Casimir inequalities for the spin-(3/2, ½, ½, ½) Heisenberg chain of corner-sharing pentagons

Each cell n ∈ ℤ has spins aₙ, bₙ, cₙ and dₙ of lengths 3/2, ½, ½ and ½ (ħ = 1), and

H = Σₙ [aₙ·bₙ + bₙ·dₙ + dₙ·aₙ₊₁ + aₙ·cₙ + cₙ·aₙ₊₁].

Bound the ground-state energy per cell, e, in exact rationals by adding angular momenta.

Bounds and percentage ranges are rounded outwards (lower ends down, upper ends up). The gap and percentages come from the printed bounds.

Averaged over n, let x = ⟨aₙ·bₙ + dₙ·aₙ₊₁⟩/2, y = ⟨bₙ·dₙ⟩ and z = ⟨aₙ·cₙ + cₙ·aₙ₊₁⟩/2, so that e = 2x + y + 2z. A block here is two groups of spins, with one coupling inside each and one between them. The pairs in a group of total length A add up to [A(A + 1) − Σs(s + 1)]/2, and groups of lengths A ≥ B have a scalar product in [−B(A + 1), AB]. A block's lowest level, averaged over its images under the lattice's symmetries, is a linear inequality on the means, and a linear program combines these.

Single bonds give x ≥ −5/4, y ≥ −3/4 and z ≥ −5/4, so e ≥ −5/2 − 3/4 − 5/2 = −23/4 = −5.75.

Blocks of three spins:
- b₁·(a₁ + d₁) ≥ −½×(2 + 1), so x + y ≥ −3/2 (the last optimum had −2).
- c₁·(a₁ + a₂) ≥ −½×(3 + 1), so z ≥ −1 (was −5/4).
Then e = x + (x + y) + 2z ≥ −5/4 − 3/2 − 2 = −19/4 = −4.75. An optimal point is x = −5/4, y = −1/4, z = −1. Such blocks of four, five or six gain nothing in x, y and z alone.

Bring in the uncoupled p = ⟨aₙ·dₙ + bₙ·aₙ₊₁⟩/2 and q = ⟨aₙ·aₙ₊₁⟩, which must cancel in the end:
- With a₁ + d₁ of length 1 or 2, 4 b₁·(a₁ + d₁) + a₁·d₁ is at least −4 − 5/4 = −21/4 or −6 + 3/4 = −21/4, so 4x + 4y + p ≥ −21/4.
- With b₁ + d₁ of length 0 or 1, (a₁ + a₂)·(b₁ + d₁) + 4 b₁·d₁ is at least 0 − 3 = −3 or −4 + 1 = −3, so x + 2y + p ≥ −3/2.
- With a₁ + b₁ and d₁ + a₂ of lengths (1, 1), (1, 2), (2, 1) or (2, 2), −2 (a₁ + b₁)·(d₁ + a₂) + a₁·b₁ + 2 d₁·a₂ is at least −2 − 5/4 − 5/2 = −23/4, −4 − 5/4 + 3/2 = −15/4, −4 + 3/4 − 5/2 = −23/4 or −8 + 3/4 + 3/2 = −23/4, so 3x − 2y − 4p − 2q ≥ −23/4.
- With a₁ + a₂ of length 0, 1, 2 or 3, 6 c₁·(a₁ + a₂) + a₁·a₂ is at least 0 − 15/4 = −15/4, −6 − 11/4 = −35/4, −9 − 3/4 = −39/4 or −12 + 9/4 = −39/4, so 12z + q ≥ −39/4.
Then e = (2/3)x + (1/4)(4x + 4y + p) + (1/12)(x + 2y + p) + (1/12)(3x − 2y − 4p − 2q) + (1/6)(12z + q) ≥ −5/6 − 21/16 − 1/8 − 23/48 − 13/8 = −35/8 = −4.375. An optimal point is x = −5/4, y = 0, z = −15/16, p = −1/4, q = 3/2.

All two-group blocks of up to six among seven consecutive spins (ordered a₁, b₁, c₁, d₁, a₂, …), with 15 unknowns, give e ≥ −4.3367 from 13 inequalities, a separate certificate that is not printed. The uncoupled p and q were picked with hindsight, by trying subsets of the means in this program's certificate.

From above, take products of blocks in which two groups at full length are coupled to their least total spin. The projection theorem gives the moments, and a bond between blocks has their product. Periods of 1 and 2 cells were searched.
- Single spins, repeated every cell: point a₁ up and b₁, c₁, d₁ down. Then x = −3/4, y = 1/4 and z = −3/4, so e ≤ −11/4 = −2.75.
- Pairs, repeated every cell: couple a₁ with b₁ to total spin 1, pointing up, so that ⟨a₁·b₁⟩ = −5/4, ⟨aᶻ₁⟩ = 5/4 and ⟨bᶻ₁⟩ = −1/4; point c₁, d₁ down. Then x = (−5/4 − 5/8)/2 = −15/16, y = 1/8 and z = −5/8, so e ≤ −3.
- Up to five spins, repeated every cell: couple c₁ + d₁ + b₂ (spin 3/2) with a₂ to a singlet, so that, for example, ⟨c₁·a₂⟩ = −5/4. Then x = −5/4, y = 0 and z = (0 − 5/4)/2 = −5/8, so e ≤ −15/4 = −3.75.

Numerically, locally translation-invariant density matrices on 9 spins certify e ≥ −4.155 (0.6 s for the best cluster tried), and a matrix-product state of bond dimension 32 certifies e ≤ −4.098 (0.9 s). The gap between the rational bounds −4.3367 (from all two-group blocks) and −15/4 is 0.587, about 14% of |e| ≈ 4.098. By the numerical bounds, the rational lower bound's own error is 30 to 41% of that gap.

The matrix-product state has x = −1.212, y = 0.021, z = −0.848, p = −0.193 and q = 0.891 (uncertified). Its excess over −35/8 is the sum of each inequality's slack times its multiplier:

inequality | slack | multiplier | product
x ≥ −5/4 | 0.038 | 2/3 | 0.025
4x + 4y + p ≥ −21/4 | 0.293 | 1/4 | 0.073
x + 2y + p ≥ −3/2 | 0.137 | 1/12 | 0.011
3x − 2y − 4p − 2q ≥ −23/4 | 1.062 | 1/12 | 0.089
12z + q ≥ −39/4 | 0.465 | 1/6 | 0.078

These products, from the rounded means, add up to 0.276.